Extinction rate of a population with infection, gap filling and death by isolation

Each site of an infinite chain is empty (0) or holds a particle (1). Strings of adjacent sites change as follows:
1 → 0 at rate 1
10 → 11 and 01 → 11 at rate 0.25 each
101 → 111 at rate 2
010 → 000 at rate 1
Bound the gap α above the empty state: the supremum of the rates at which the mean particle number decays exponentially from every finite start.

Bounds are rounded outwards (lower ones down, upper ones up). The percentage width comes from the printed bounds.

Let [w] count the occurrences of a pattern w, with * for any site, and let a prime denote the expected rate of change. Empty sites can be eliminated, as in [10] = [1] − [11]. Then
[1]′ = −1.5[1] + 1.5[11] + 2[1*1] − 3[111]
[11]′ = 0.5[1] − 2.5[11] + 4.5[1*1] − 4.5[111]
[1*1]′ = 0.5[11] − 4[1*1] + 1.5[111] + 0.5[1**1] + 2.75[1*11] + 2.75[11*1] − 6[1111]
[111]′ = 0.5[11] + 2.5[1*1] − 6[111] + 2.25[1*11] + 2.25[11*1] − 4.5[1111]

Lower bounds. These equations need not close. It is enough to find a combination F, at least a multiple of the particle number, with F′ ≤ −γF in every finite configuration; then α ≥ γ.
- F = [1] has F′ = −1.5[1] + 1.5[11] + 2[1*1] − 3[111]. On the configurations 1, 11, 101, 111, 1001, 1011, 1101, 1111, −F′/F is 1.50, 0.75, 0.50, 0.83, 1.50, 0.33, 0.33, 0.88. In general −F′ + 0.5F = 0.5[11] + 2[001] + [111] ≥ 0, which does not show decay.
- F = 8[1] − 3[11] = 5[1] + 3[01] has F′ = −13.5[1] + 19.5[11] + 2.5[1*1] − 10.5[111]. On the configurations 1, 11, 101, 111, 1001, 1011, 1101, 1111, −F′/F is 1.69, 0.58, 1.53, 0.53, 1.69, 0.88, 0.88, 0.50. In general −F′ − 0.38F = 0.03[1] + 2.5[001] + 7.93[010] + 0.07[111] ≥ 0, so α ≥ 0.38.
- F = 14[1] + 8[11] + 15[1*1] − 15[111] = 14[1] + 8[11] + 15[101] has F′ = −17[1] + [11] − 33.5[1*1] + 34.5[111] + 7.5[1**1] + 7.5[1*11] + 7.5[11*1] − 22.5[1111]. On the configurations 1, 11, 101, 111, 1001, 1011, 1101, 1111, −F′/F is 1.21, 0.92, 1.57, 0.83, 0.95, 1.05, 1.05, 0.79. In general −F′ − 0.67F = 0.12[1] + 0.14[11] + 1.95[101] + 7.5[0001] + [0011] + 15[0101] + 14[1010] ≥ 0, so α ≥ 0.67.

Upper bounds. Ending the process once its particles span more than 3 sites only speeds the decay. The shapes 1, 11, 101, 111 then have the generator G = [[−2.5,0.5,0,0], [2,−2.5,0,0.5], [4,0,−7,2.5], [0,2,1,−3.5]]. The vector f = (9, 24, 18, 28) has −Gf = (10.5, 28, 20, 32) ≤ 1.17f, so α ≤ 1.17. Widths 2, 4, 6, 9, 12 with f optimized give 1.50, 1.042, 0.982, 0.9741, 0.9739 (the last in 4 s).

An F with F′ ≥ −γF likewise gives α ≤ γ. Linear programs over the patterns up to each length, verified in integers, give:
length | α ≥ | α ≤ | seconds
1 | fails (≈ −0.50) | 1.50 | 0.1
2 | 0.391 | 1.30 | 0.2
3 | 0.693 | 0.989 | 0.2
4 | 0.800 | 0.9769 | 0.2
5 | 0.891 | 0.9744 | 0.3
6 | 0.944 | 0.9740 | 0.7
8 | 0.9713 | 0.9739 | 15

So 0.9713 ≤ α ≤ 0.9739, a width of 0.27% of the upper bound. Of the lengths tried, 2 is the first to prove exponential extinction.